Moment bounds for a linear bridge between two e_g² ions

The cluster has five orbitals and six electrons, with model parameters in eV:
- ions A and B: orbitals z² and x²−y² at ε = −3.4, with z² raised by 0.5; U = 5, J = 0.8
- ligand L: orbital z at ε = −4; U = 4
Each atom has Σ εᵢnᵢ + U Σ nᵢ↑nᵢ↓, plus Kanamori's (U − 5J/2)nᵢnⱼ − 2J Sᵢ·Sⱼ + J(c†ᵢ↑c†ᵢ↓cⱼ↓cⱼ↑ + h.c.) for each pair of its orbitals. The hopping −t Σσ (c†ᵢσ cⱼσ + h.c.) has t = 0.8 for A(z²)–L(z) and B(z²)–L(z).

E(S) is this finite model's lowest energy with total spin S, measured from −11.4 eV, the rounded minimum without hopping. Do high-degree operators on single atoms or bilinears between atoms give the better lower bound?

Bounds are rounded outwards (lower ones down, upper ones up). Gaps and percentages come from the printed numbers, and those marked ≤ are rounded up.

Writing n(s) for n electrons with spin s, the interacting atoms have these lowest energies at and near their fillings:
- A and B: 1(1/2) at −3.4; 2(0) at −2.243; 2(1) at −3.7; 3(1/2) at 1.3
- L: 0(0) at 0; 1(1/2) at −4; 2(0) at −4

Without hopping, a lowest state has 2(1) on A, 2(0) on L and 2(1) on B, at −3.7 − 4 − 3.7. With it, numerical eigenvectors give E(0) ≤ −0.23503, E(1) ≤ −0.23127 and E(2) ≤ −0.22363. For certified lower bounds we minimize ⟨H⟩ over symmetric moments that make ⟨X†Y⟩ positive semidefinite for X and Y in one list for the whole cluster, in a state annihilated by Σnᵢ − 6, by the total Sᶻ − S and S⁺, and by operators that lead to an impossible sector. The list always has 1, c, c† and the bilinears within each atom.

One route adds the bilinears between atoms, which gives the D, Q and G conditions. The other makes each interacting atom's density matrix positive, and adds the spin-½ parts of its cubic operators c†cc and quintic ones c†c†ccc, with adjoints, in which just one orbital, a hopping one, appears an odd number of times. For example, with A's orbitals numbered in order, the commutator of c₁↑ with that atom's energy is −2.9c₁↑ + 5n₁↓c₁↑ + 2.6n₂↑c₁↑ + 3.4n₂↓c₁↑ − 0.8S⁻₂c₁↓ + 0.8c†₁↓c₂↓c₂↑. Spin dressing adds Sᶻc↑ + S⁻c↓, with an ion's spin and another atom's hopping electron.

constraints | moments for each S | seconds | E(0) ≥ | E(1) ≥ | E(2) ≥ | gap/|E(0)|
atomic density matrices | 29, 52, 52 | 0.2 | −0.489 | −0.387 | −0.22364 | 108%
those + cubic | 52, 98, 98 | 0.5 | −0.2536 | −0.2456 | −0.22364 | 7.9%
those + cubic + quintic | 90, 174, 174 | 0.7 | −0.2505 | −0.2437 | −0.22364 | 6.6%
DQG | 44, 91, 91 | 0.3 | −0.2366 | −0.23128 | −0.22364 | 0.67%
DQG + atomic density matrices | 47, 96, 96 | 0.6 | −0.2366 | −0.23128 | −0.22364 | 0.67%
both routes | 99, 200, 200 | 0.8 | −0.23512 | −0.23128 | −0.22364 | 0.038%
both + spin dressing | 120, 248, 248 | 1.1 | −0.23509 | −0.23128 | −0.22364 | ≤0.03%

For the singlet, which hopping takes down to −0.235 eV, the atomic route leaves 9.9 times the gap that DQG does. The trial states put the triplet 3.76 meV above the singlet, and the table proves at least 3.75 meV. These are some uncertified optimal moments for S = 0, each rounded on its own, where a hop is Σσ (c†c + h.c.).

mean of | first row | with cubic | DQG | last row | trial state, symmetrized
electrons in A(z²) | 1.000 | 1.007 | 1.021 | 1.021 | 1.021
electrons in A(x²−y²) | 1.044 | 1.017 | 1.000 | 1.000 | 1.000
electrons in L(z) | 1.911 | 1.951 | 1.958 | 1.958 | 1.958
spin squared on A | 1.944 | 1.964 | 1.971 | 1.972 | 1.972
hop A(z²)–L(z) | 0.583 | 0.323 | 0.300 | 0.297 | 0.296
spin product of A and B | −1.911 | −1.946 | −1.955 | −1.957 | −1.957

Scaling every hopping changes the comparison as follows, leaving out S = 2 (within 1 meV throughout).

S | factor | E(S) ≤ | with cubic | gap | DQG | gap
0 | 0.25 | −0.014555 | −0.01552 | 6.6% | −0.014563 | ≤0.06%
0 | 0.5 | −0.05833 | −0.0624 | 7.0% | −0.05845 | 0.21%
0 | 2 | −0.9569 | −1.0511 | 9.8% | −0.9744 | 1.8%
0 | 4 | −3.7408 | −4.073 | 8.9% | −3.8028 | 1.7%
1 | 0.25 | −0.014539 | −0.01518 | 4.4% | −0.014540 | ≤0.01%
1 | 0.5 | −0.058085 | −0.0609 | 4.8% | −0.058086 | ≤0.01%
1 | 2 | −0.91447 | −1.0015 | 9.5% | −0.91448 | ≤0.01%
1 | 4 | −3.62039 | −3.910 | 8.0% | −3.62040 | ≤0.01%